Thermal correlation of the spin-½ XY ferromagnet on the square lattice at T = 12

The infinite square lattice has a site at each integer (x,y). Bonds join sites that differ by (1,0) or (0,1). Each site has Pauli matrices X, Y, Z, and H is the sum of −XᵢXⱼ − YᵢYⱼ over bonds. Bound ⟨X₁X₂⟩, where spin 1 is on the site at (0,0) and spin 2 is on the site at (1,0), in any equilibrium state at temperature T = 12 that has all of H's symmetries.

Bounds are rounded outwards (lower ones down, upper ones up), unless marked "about". Gaps come from the printed numbers.

In equilibrium no local operator a can lower the free energy, which gives the energy–entropy balance ⟨a†[H,a]⟩/T ≥ ⟨a†a⟩ ln(⟨a†a⟩/⟨aa†⟩). The right side is convex, and so at least its tangent (1 + t)⟨a†a⟩ − c⟨aa†⟩ whenever c ≥ eᵗ.

Number the nearby sites 3 = (−1,0), 4 = (0,1), 5 = (0,−1), 6 = (2,0), 7 = (1,1), 8 = (1,−1). Then [H, X₁] = 2iZ₁Y₂ + 2iZ₁Y₃ + 2iZ₁Y₄ + 2iZ₁Y₅ and [H, Z₁] = 2iY₁X₂ + 2iY₁X₃ − 2iX₁Y₂ − 2iX₁Y₃ + 2iY₁X₄ + 2iY₁X₅ − 2iX₁Y₄ − 2iX₁Y₅, and so on. Symmetry, with complex conjugation, reduces the averages needed below to m₁ = ⟨X₁X₂⟩, m₂ = ⟨Z₁Z₂⟩, m₃ = ⟨X₂X₃⟩ and m₄ = ⟨X₂X₄⟩. Each inequality is scaled to whole numbers.

For a lower bound:
a = Z₂ has ⟨a†a⟩ = 1, ⟨aa†⟩ = 1 and ⟨a†[H,a]⟩ = 16m₁, and with t = 0, c = 1 gives m₁ ≥ 0.
So m₁ ≥ 0.

For an upper bound:
a = X₁X₂ + Y₁Y₂ + Z₁Z₂ has ⟨a†a⟩ = 3 − 4m₁ − 2m₂, ⟨aa†⟩ = 3 − 4m₁ − 2m₂ and ⟨a†[H,a]⟩ = 48m₁ − 16m₃ − 32m₄, and with t = 0, c = 1 gives 3m₁ − m₃ − 2m₄ ≥ 0.
a = X₂ + X₁ + iY₁Z₂ has ⟨a†a⟩ = 3 + 4m₁ − 2m₂, ⟨aa†⟩ = 3 + 2m₂ and ⟨a†[H,a]⟩ = 4 + 40m₁ − 4m₂ + 4m₃ + 8m₄, and with t = 1/4, c = 9/7 gives 37 − 140m₁ + 398m₂ + 28m₃ + 56m₄ ≥ 0.
a = Z₂ + iX₁Y₂ − iY₁X₂ − Z₁ has ⟨a†a⟩ = 4 + 8m₁ − 4m₂, ⟨aa†⟩ = 4 − 8m₁ − 4m₂ and ⟨a†[H,a]⟩ = 16 + 80m₁ − 16m₂ + 16m₃ + 32m₄, and with t = 1/2, c = 5/3 gives 3 − 28m₁ − 3m₂ + 2m₃ + 4m₄ ≥ 0.
Added with weights 274, 1, 124, these make 409 − 2790m₁ + 26m₂ + 2m₃ + 4m₄ ≥ 0. As no m exceeds 1 in size, m₁ ≤ 49/310, about 0.158.

Imposing this for every a on k connected sites, at 12 equally spaced t up to ±0.55, with stationarity and positive density matrices on k + 1 sites, is a semidefinite program. Gaps are relative to a 14-site cluster's uncertified 0.083.
k | shapes of k sites | unknown averages | m₁ ≥ | m₁ ≤ | gap | time
1 | 1 | 2 | −0.001 | 1.000 | 1206% | 0.1 s
2 | 1 | 6 | 0.053 | 0.141 | 106% | 0.1 s
3 | 2 | 53 | 0.063 | 0.116 | 64% | 1 s

At k = 3, the range is [−0.641, 0.641] without the balance inequalities, [0.063, 0.234] with only the negative t, [0.055, 0.117] with only the positive t, and [0.062, 0.119] with four t up to ±0.45. Leaving out stationarity changes neither end by as much as 0.001. At other temperatures, with the t spaced to suit, it is [0.019, 0.023] at T = 48, [0.036, 0.049] at T = 24, [0.094, 0.323] at T = 6 and [0.123, 0.637] at T = 3.